A Peierls distortion of the Kondo lattice model on the trimerized chain at n = 1

Spin-½ electrons move on an infinite one-dimensional lattice with sites A, B, C, D, E and F in each cell. Each site i also has a localized spin ½, labelled i′. Each cell's bonds, with the far end's cell offset in brackets, are of two types:
  α (in trimers): A–B, B–C, D–E, E–F, with t = 1
  β (between trimers): C–D, F–A(1), with t = 0.7
Each site has two bonds.

  H = −Σ_bonds t T_ij + Σ_sites J_K S_i·S_i′,

with T_ij = Σ_σ (c†_iσ c_jσ + h.c.) and S_i the spin at i. Here J_K = −8. There is n = 1 electron per site, and e is the ground-state energy per site. A static distortion multiplies t by 1 + u on A–B and E–F, and by 1 − u on B–C and D–E, at an elastic cost Ku² per site, with |u| ≤ 1. For which K does the minimum of Φ = e(u) + Ku² provably lie at u ≠ 0, and where?

Bounds on e, Φ and |u| are rounded outwards (lower ones down, upper ones up), and the limits on K down. Gaps come from the printed numbers.

Lower bounds come from Anderson's argument. In a symmetry-averaged state equivalent terms have equal means, so one cell of H has the same mean as any cluster operator h with the same total coefficient for each type of term. That mean is at least the lowest level of h over all particle numbers, or the sum of these if several clusters share h. The equivalent sites are A ~ C ~ D ~ F and B ~ E. At u ≠ 0 only the symmetries that keep the distortion count, so some types split. The coefficients are optimized on the sites E0 F0 A1 (I) and B0 C0 D0 (II), and then on C0 D0 E0 F0 A1, there with T_ij and S_i·S_j allowed on further pairs, in 2 s a point. Sites are named by position, so B1 is site B of cell 1. Upper bounds are from matrix-product states of bond dimension up to 56. The gap between the two is given relative to the energy 0.4169 that the undistorted trial state gains over uncorrelated sites, filled at random so as to minimize just the on-site terms. At u = 0 these have energy −2.0000.

At u = 0, with sites numbered from 1 as listed, the coefficients on three sites round to
  h on I = −2.59 T_12 − 0.91 T_23 − 20.72 S_2·S_2′ − 10.36 S_1·S_1′.
  h on II = −1.41 T_12 − 0.49 T_23 − 11.28 S_2·S_2′ − 5.64 S_1·S_1′.
With 0, 1, 2, … electrons the lowest levels are about 0.00, −6.87, −10.012, −10.048, −10.012, −6.87, 0.00 on I; 0.00, −3.74, −5.448, −5.468, −5.448, −3.74, 0.00 on II. The proved minima give e ≥ [−10.0482 − 5.4676]/6 ≥ −2.5860.

At u = 0.5, the coefficients on three sites round to
  h on I = −3 T_12 − 0.7 T_23 − 16 S_2·S_2′ − 15.51 S_1·S_1′.
  h on II = −T_12 − 0.7 T_23 − 0.49 S_1·S_1′ − 15.72 S_2·S_2′ − 0.28 S_3·S_3′.
The levels are about 0.00, −6.98, −10.608, −10.622, −10.608, −6.98, 0.00 on I; 0.00, −4.29, −4.94, −5.016, −4.94, −4.29, 0.00 on II. The proved minima give e ≥ [−10.6222 − 5.0161]/6 ≥ −2.6064.

The table's other lower bounds, including all those on 5 sites, come from separate certificates that are not shown. Unless stated otherwise, what follows uses the better lower bound in each row.
u | lower bound, 3 sites | lower bound, 5 sites | upper bound | gap
0 | −2.5860 | −2.4296 | −2.4169 | 3.0%
0.1 | −2.5865 | −2.4338 | – | –
0.2 | −2.5882 | −2.4467 | −2.4366 | 2.4%
0.3 | −2.5915 | −2.4679 | −2.4608 | 1.7%
0.4 | −2.5972 | −2.4963 | −2.4916 | 1.1%
0.5 | −2.6064 | −2.5305 | −2.5275 | 0.72%
0.6 | −2.6206 | −2.5693 | −2.5675 | 0.43%
0.8 | −2.6698 | −2.6576 | −2.6569 | 0.17%
1 | −2.7574 | −2.7568 | – | –

The lattice distorts if some trial state has Φ below the lower bound at u = 0:
  u = 0.2: (−2.4296 + 2.4366)/0.2² proves it for K < 0.175
  u = 0.3: (−2.4296 + 2.4608)/0.3² proves it for K < 0.346
  u = 0.4: (−2.4296 + 2.4916)/0.4² proves it for K < 0.387
  u = 0.5: (−2.4296 + 2.5275)/0.5² proves it for K < 0.391
  u = 0.6: (−2.4296 + 2.5675)/0.6² proves it for K < 0.383
  u = 0.8: (−2.4296 + 2.6569)/0.8² proves it for K < 0.355
So u ≠ 0 for every K < 0.391. The bound from three sites would reach K < 0.110. If the trial energy at u = 0 were exact, the limit would be 0.492.

A symmetry reverses u, and e is concave in u since H is linear in it. So between grid points e lies above the chords of the lower bounds. At K = 0.31 the best trial state has Φ ≤ −2.6569 + 0.31 × 0.8² ≤ −2.4585.
range of u | slope of the chord | Φ is at least | verdict
0 to 0.1 | −0.042 | −2.4311 | excluded
0.1 to 0.2 | −0.129 | −2.4343 | excluded
0.2 to 0.3 | −0.212 | −2.4400 | excluded
0.3 to 0.4 | −0.284 | −2.4467 | excluded
0.4 to 0.5 | −0.342 | −2.4530 | excluded
0.5 to 0.6 | −0.388 | −2.4577 | excluded
0.6 to 0.8 | −0.4415 | −2.4616 | possible
0.8 to 1 | −0.496 | −2.4592 | possible
Solving for the crossings, and rounding outwards, leaves 0.61 ≤ |u| ≤ 0.85.

At K = 0.22, u = 0.8 gives Φ ≤ −2.5161, which leaves 0.79 ≤ |u| ≤ 1. At K = 0.6, u = 0 gives Φ ≤ −2.4169, which leaves |u| ≤ 0.28. At K = 2, u = 0 gives Φ ≤ −2.4169, which leaves |u| ≤ 0.1.